Building a superpotential for a Green–Sellin–Zachor potential, one function at a time

In the continuum in three dimensions, H = −½∇² + V(r) in atomic units, with V(r) = −(1 + 5/(1 + 1.5(e^(2r) − 1)))/r. Bound the lowest level E with ℓ = 0 and with ℓ = 1 by factorizing H. Errors are relative to the binding energy.

Bounds are rounded outwards (lower ones down, upper ones up). Errors come from the printed numbers, unless stated otherwise.

For ℓ = 0 and any φ(r), let A = d/dr − 1/r + φ. On reduced radial functions H = ½A†A + L, where L = V + ½(φ′ + 2φ/r − φ²), so E ≥ inf L (Barta), as A†A ≥ 0. If the solution of Au = 0 has a finite norm and energy, it gives the upper bound ⟨L⟩. Maximizing inf L is a convex problem. Of 27 candidate terms, each step adds the one that does best and can be rounded and proved in interval arithmetic, with near ties going to the shorter formula. A few of the others, picked by rank, are compared with it, using unrounded and uncertified optima. The tables give each step's bounds, L at a few radii, and the time to round and prove the lower bound. Errors are measured from the middle of the node count's interval.

1. Alone, 1/(1 + r) leaves an error of 17%. Using e^(−r) instead would make it 1.3 times as large, and using a constant instead would make it 7.6 times as large. With φ = 6.5/(1 + r), L = −1/r + 6.5/(r(1 + r)) − 24.375/(1 + r)² − 5/(r(1.5e^(2r) − 0.5)) ≥ −9.31, tightest at r ≈ 0.17. Here u = r (1 + r)^(−13/2).
2. Adding r/(1 + r²) removes 96% of the error. That gain would be 99% as large with r/√(1 + r²), 91% with e^(−2r) and under 1% with 1/r. With φ = 6.02/(1 + r) + 2.43r/(1 + r²), L = −1/r + 6.02/(r(1 + r)) + 3.645/(1 + r²) − 21.1302/(1 + r)² − 14.6286r/((1 + r)(1 + r²)) − 5.38245r²/(1 + r²)² − 5/(r(1.5e^(2r) − 0.5)) ≥ −8.036, tightest at r ≈ 0.11 and 0.39. Here u = r (1 + r²)^(−1.215) (1 + r)^(−6.02).
3. Adding r e^(−r²) removes 47% of the error. That gain would be 51% as large with a constant, 21% with 1/(0.1 + r) and under 1% with 1/r. With φ = 6.017/(1 + r) + 5.4r/(1 + r²) − 2.94r e^(−r²), φ′ = −6.017/(1 + r)² − 5.4(1 + r)(r − 1)/(1 + r²)² + 2.94(2r² − 1)e^(−r²) and L ≥ −8.014, tightest at r ≈ 0.10 and 0.38.

A validated node count gives −7.989261 < E < −7.989260.
step | lower | error | upper | error | L(0.03) | L(0.12) | L(0.25) | L(0.46) | L(0.9) | time
1 | −9.31 | 17% | −7.83 | 2.0% | 1.53 | −9.02 | −8.94 | −7.26 | −4.71 | 10 ms
2 | −8.036 | 0.59% | −7.9864 | 0.036% | −7.737 | −8.030 | −8.017 | −8.025 | −7.237 | 40 ms
3 | −8.014 | 0.31% | −7.98913 | 0.0016% | −7.776 | −8.011 | −7.999 | −8.002 | −7.763 | 70 ms

Refitting without one term multiplies the final unrounded error by ∞ (1/(1 + r)), 2.7 (r/(1 + r²)) and 1.9 (r e^(−r²)). At step 3 the dual optimum (uncertified), the lowest-energy distribution that these terms can't rule out, puts probabilities 0.378, 0.615 and 0.007 at r ≈ 0.100, 0.384 and 1.47. Its ⟨r⟩ ≈ 0.284 and ⟨V⟩ ≈ −22.5 compare with the true 0.287 and −22.5.

For ℓ = 1, L = V + ½(φ′ + 4φ/r − φ²).

1. Alone, 1/√r leaves an error of 19%. Using 1/(1 + r) instead would make it 2.4 times as large, and using e^(−0.5r) instead would make it 6.1 times as large. With φ = 1.26/√r, L = 2.205/r^(3/2) − 1.7938/r − 5/(r(1.5e^(2r) − 0.5)) ≥ −0.178, tightest at r ≈ 3.3. Here u = r² exp(−2.52√r).
2. Adding e^(−0.2r) removes 47% of the error. That gain would be 90% as large with 1/(2 + r). With φ = 2/√r − 0.88e^(−0.2r), L = 3.5/r^(3/2) − 3/r − 1.76e^(−0.2r)/r + 1.76e^(−0.2r)/√r + 0.088e^(−0.2r) − 0.3872e^(−0.4r) − 5/(r(1.5e^(2r) − 0.5)) ≥ −0.165, tightest at r ≈ 0.78 and 2.3. Here u = r² exp(−4√r − 4.4e^(−0.2r)).
3. Adding r e^(−0.01r²) removes 56% of the error. That gain would be 98% as large with e^(−0.1r). With φ = 1.95/√r − 0.84e^(−0.2r) + 0.016r e^(−0.01r²), φ′ = −0.975/r^(3/2) + 0.168e^(−0.2r) + 0.00032(50 − r²)e^(−0.01r²) and L ≥ −0.1566, tightest at r ≈ 3.0 and 7.5.

A validated node count gives −0.15012 < E < −0.15011.
step | lower | error | upper | error | L(0.6) | L(1.9) | L(3.6) | L(5.9) | L(10) | time
1 | −0.178 | 19% | −0.1464 | 2.5% | −0.105 | −0.142 | −0.176 | −0.150 | −0.110 | 10 ms
2 | −0.165 | 9.9% | −0.1483 | 1.2% | −0.142 | −0.163 | −0.157 | −0.143 | −0.133 | 30 ms
3 | −0.1566 | 4.3% | −0.1483 | 1.2% | −0.1410 | −0.1501 | −0.1559 | −0.1556 | −0.1524 | 80 ms

At step 3 the dual optimum (uncertified), the lowest-energy distribution that these terms can't rule out, puts probabilities 0.078, 0.707 and 0.215 at r ≈ 0.723, 2.96 and 7.44. Its ⟨r⟩ ≈ 3.75 and ⟨V⟩ ≈ −0.470 compare with the true 3.86 and −0.416.

These factorizations alone put the excitation energy between 7.832 and 7.866.